A sum of squares for spinless fermions on a graph of seven sites and eight bonds

The c are fermion operators, and n = c†c. There are N particles. Enclose the lowest eigenvalue E₀ of
  (a) H = 2n₁n₂ + 2n₁n₃ + 2n₂n₃ + 2n₃n₄ + 2n₄n₅ + 2n₅n₆ + 2n₅n₇ + 2n₆n₇ − (c†₁c₂ + c†₁c₃ + c†₂c₃ + c†₃c₄ + c†₄c₅ + c†₅c₆ + c†₅c₇ + c†₆c₇ + h.c.); N = 5
  (b) H = −2n₁n₂ + 2n₁n₃ + 2n₂n₃ + 2n₃n₄ + 2n₄n₅ + 2n₅n₆ + 2n₅n₇ − 2n₆n₇ − (c†₁c₂ + c†₁c₃ + c†₂c₃ + c†₃c₄ + c†₄c₅ + c†₅c₆ + c†₅c₇ + c†₆c₇ + h.c.); N = 5

Bounds are rounded outwards (lower ones down, upper ones up). Unless stated otherwise, percentages come from the rounded numbers as printed.

(a) The aim is to write the energy as a constant plus squares A†A, whose means cannot be negative. H is unchanged by complex conjugation and the site permutations (1 6 2 7)(3 5) and (1 2). Average the ground state over the group that these generate, and write ≃ between operators that then have equal means. Then H ≃ −4c†₁c₂ − 8c†₁c₃ − 4c†₃c₄ + 4n₁n₂ + 8n₁n₃ + 4n₃n₄. Take
  A₁ = 4c†₄ − 3n₃c†₄ + n₄c†₅
    A₁†A₁ = 16 − 15n₃ − 15n₄ + 15n₃n₄ − n₄n₅ − (4c†₄c₅ − 3n₃c†₄c₅ + h.c.) ≃ 16 − 15n₃ − 15n₄ − 8c†₃c₄ + 14n₃n₄ + 6n₃c†₄c₅
  A₂ = 23c†₂ + 6c†₃ − 3n₁c†₂ + 3n₂c†₁ + n₃c†₁ − 5n₃c†₂
    A₂†A₂ = 565 − 129n₁ − 520n₂ − 240n₃ + 120n₁n₂ + 29n₁n₃ + 211n₂n₃ − 36n₁n₂n₃ − (60c†₁c₂ + 6c†₁c₃ + 108c†₂c₃ − 18n₁c†₂c₃ + 18n₂c†₁c₃ + h.c.) ≃ 565 − 649n₁ − 240n₃ − 120c†₁c₂ − 228c†₁c₃ + 120n₁n₂ + 240n₁n₃ − 36n₁n₂n₃
  A₃ = n₄ − 4c†₄c₃ − n₃n₄ + 2n₄n₅
    A₃†A₃ = 16n₃ + n₄ − 17n₃n₄ + 8n₄n₅ − 4n₃n₄n₅ − (4c†₃c₄ + 8n₅c†₃c₄ + h.c.) ≃ 16n₃ + n₄ − 8c†₃c₄ − 9n₃n₄ − 16n₃c†₄c₅ − 4n₃n₄n₅
  (Σn − 5) ≃ −5 + 4n₁ + 2n₃ + n₄, whose mean is 0
Let W = 11A₁†A₁ + A₂†A₂ + 4A₃†A₃ + 165(Σn − 5), and compare it with the energy term by term:
operator | coefficient in W | in 30H
c†₁c₂ | −120 | −120
c†₁c₃ | −228 | −240
c†₃c₄ | 11·(−8) + 4·(−8) = −120 | −120
n₁n₂ | 120 | 120
n₁n₃ | 240 | 240
n₃n₄ | 11·14 + 4·(−9) = 118 | 120
n₄ | 11·(−15) + 4 + 165 = 4 | 0
n₃ | 11·(−15) − 240 + 4·16 + 165·2 = −11 | 0
n₃c†₄c₅ | 11·6 + 4·(−16) = 2 | 0
n₁ | −649 + 165·4 = 11 | 0
n₁n₂n₃ | −36 | 0
n₃n₄n₅ | 4·(−4) = −16 | 0
1 | 11·16 + 565 + 165·(−5) = −84 | 0
So 30H ≃ W + 84 − 11n₁ + 11n₃ − 4n₄ − 12c†₁c₃ + 2n₃n₄ − 2n₃c†₄c₅ + 36n₁n₂n₃ + 16n₃n₄n₅. As ⟨W⟩ ≥ 0 and products of n's have means in [0, 1] and the other terms in [−½, ½], E₀ ≥ (84 − 11 − 4 − 6 − 1)/30 = 31/15 ≥ 2.0666.

For an upper bound, take the product (unnormalized; a ket lists its sites' occupations, and its own creation operators stand in the order of those sites):
  4|110⟩ + |101⟩ − |011⟩ on sites 1, 2 and 3, with ⟨c†₁c₂⟩ = −1/18, ⟨c†₁c₃⟩ = ⟨c†₂c₃⟩ = 2/9, ⟨n₁n₂⟩ = 8/9, ⟨n₁n₃⟩ = ⟨n₂n₃⟩ = 1/18, ⟨n₃⟩ = 1/9
  |1110⟩ − |1101⟩ − 4|1011⟩ − |0111⟩ on sites 4, 5, 6 and 7, with ⟨c†₄c₅⟩ = ⟨c†₅c₆⟩ = ⟨c†₅c₇⟩ = 4/19, ⟨c†₆c₇⟩ = −1/19, ⟨n₄⟩ = 18/19, ⟨n₄n₅⟩ = ⟨n₅n₆⟩ = ⟨n₅n₇⟩ = 2/19, ⟨n₆n₇⟩ = 17/19
The blocks are created one after another. Between two of them, hopping has mean 0, and densities are independent. This gives −2·(−1/18) − 4·(2/9) − 6·(4/19) − 2·(−1/19) = −331/171 from the hopping and 2·(8/9) + 4·(1/18) + 2·(1/9)·(18/19) + 6·(2/19) + 2·(17/19) = 88/19 from the interaction. So ⟨H⟩ = 461/171 ≤ 2.6960.

Hence 2.0666 ≤ E₀ ≤ 2.6960, a gap of 33% of the energy that the trial state gains by hopping (1.936). Numerically (uncertified) E₀ ≈ 2.4976, so the lower bound has 68% of the slack. Of the unrounded lower bound's slack in the ground state, in shares rounded to add up, the squares in turn hold 9%, 5%, 17%, and the leftover terms 69%.

(b) Average as before. Then H ≃ −4c†₁c₂ − 8c†₁c₃ − 4c†₃c₄ − 4n₁n₂ + 8n₁n₃ + 4n₃n₄. Take
  A₁ = n₄c₃ + n₄c₅
    A₁†A₁ = n₃n₄ + n₄n₅ + (n₄c†₃c₅ + h.c.) ≃ 2n₃n₄ + 2n₄c†₃c₅
  A₂ = 25c†₅ + 34c†₆ + 4c†₇ − 19n₆c†₅ + 3n₇c†₆
    A₂†A₂ = 1797 − 625n₅ − 1745n₆ + 197n₇ + 589n₅n₆ − 213n₆n₇ − (204c†₅c₆ + 100c†₅c₇ + 148c†₆c₇ − 76n₆c†₅c₇ + 18n₇c†₅c₆ + h.c.) ≃ 1797 − 1548n₁ − 625n₃ − 296c†₁c₂ − 608c†₁c₃ − 213n₁n₂ + 589n₁n₃ + 116n₁c†₂c₃
  A₃ = 12c†₄ + 3n₄c†₃ + n₄c†₅ − 6n₅c†₄
    A₃†A₃ = 144 − 134n₄ − 108n₅ − 9n₃n₄ + 107n₄n₅ − (36c†₃c₄ + 6c†₄c₅ + 3n₄c†₃c₅ − 18n₅c†₃c₄ + h.c.) ≃ 144 − 108n₃ − 134n₄ − 84c†₃c₄ + 98n₃n₄ + 36n₃c†₄c₅ − 6n₄c†₃c₅
  A₄ = n₄ − 6c†₄c₃ + 3n₄n₅
    A₄†A₄ = 36n₃ + n₄ − 36n₃n₄ + 15n₄n₅ − (6c†₃c₄ + 18n₅c†₃c₄ + h.c.) ≃ 36n₃ + n₄ − 12c†₃c₄ − 21n₃n₄ − 36n₃c†₄c₅
  A₅ = 8 + 6c†₁c₃ − 2c†₃c₁ − 2c†₃c₂ − 9n₁n₂
    A₅†A₅ = 64 + 4n₁ + 4n₂ + 36n₃ − 63n₁n₂ − 40n₁n₃ − 4n₂n₃ + (4c†₁c₂ + 32c†₁c₃ − 16c†₂c₃ − 54n₂c†₁c₃ − 4n₃c†₁c₂ + h.c.) ≃ 64 + 8n₁ + 36n₃ + 8c†₁c₂ + 32c†₁c₃ − 63n₁n₂ − 44n₁n₃ − 108n₁c†₂c₃ − 8n₃c†₁c₂
  (Σn − 5) ≃ −5 + 4n₁ + 2n₃ + n₄, whose mean is 0
Let W = 9A₁†A₁ + A₂†A₂ + 3A₃†A₃ + 3A₄†A₄ + A₅†A₅ + 399(Σn − 5):
operator | in W | in 72H
c†₁c₂ | −296 + 8 = −288 | −288
c†₁c₃ | −608 + 32 = −576 | −576
c†₃c₄ | 3·(−84) + 3·(−12) = −288 | −288
n₁n₂ | −213 − 63 = −276 | −288
n₁n₃ | 589 − 44 = 545 | 576
n₃n₄ | 9·2 + 3·98 + 3·(−21) = 249 | 288
n₄c†₃c₅ | 9·2 + 3·(−6) = 0 | 0
n₃ | −625 + 3·(−108) + 3·36 + 36 + 399·2 = −7 | 0
n₁ | −1548 + 8 + 399·4 = 56 | 0
n₁c†₂c₃ | 116 − 108 = 8 | 0
n₄ | 3·(−134) + 3 + 399 = 0 | 0
n₃c†₄c₅ | 3·36 + 3·(−36) = 0 | 0
n₃c†₁c₂ | −8 | 0
1 | 1797 + 3·144 + 64 + 399·(−5) = 298 | 0
So 72H ≃ W − 298 − 56n₁ + 7n₃ − 12n₁n₂ + 31n₁n₃ + 39n₃n₄ − 8n₁c†₂c₃ + 8n₃c†₁c₂. Thus E₀ ≥ (−298 − 56 − 12 − 4 − 4)/72 = −187/36 ≥ −5.1945.

For an upper bound, take the product:
  2|1110⟩ + 7|1101⟩ + |1011⟩ − |0111⟩ on sites 1, 2, 3 and 4, with ⟨c†₁c₂⟩ = −1/55, ⟨c†₁c₃⟩ = ⟨c†₂c₃⟩ = 7/55, ⟨c†₃c₄⟩ = 14/55, ⟨n₁n₂⟩ = 53/55, ⟨n₁n₃⟩ = ⟨n₂n₃⟩ = 1/11, ⟨n₃n₄⟩ = 2/55, ⟨n₄⟩ = 51/55
  |110⟩ − |101⟩ − 7|011⟩ on sites 5, 6 and 7, with ⟨c†₅c₆⟩ = ⟨c†₅c₇⟩ = 7/51, ⟨c†₆c₇⟩ = −1/51, ⟨n₅⟩ = 2/51, ⟨n₅n₆⟩ = ⟨n₅n₇⟩ = 1/51, ⟨n₆n₇⟩ = 49/51
This gives −2·(−1/55) − 4·(7/55) − 2·(14/55) − 4·(7/51) − 2·(−1/51) = −4184/2805 from the hopping and −2·(53/55) + 4·(1/11) + 2·(2/55) + 2·(51/55)·(2/51) + 4·(1/51) − 2·(49/51) = −9148/2805 from the interaction. So ⟨H⟩ = −404/85 ≤ −4.7529.

Hence −5.1945 ≤ E₀ ≤ −4.7529, a gap of 30% of the energy that the trial state gains by hopping (1.492). Numerically E₀ ≈ −4.9688, so the lower bound has 51% of the slack. The squares hold 3%, 2%, 5%, 7%, 10%, and the leftover terms 73%.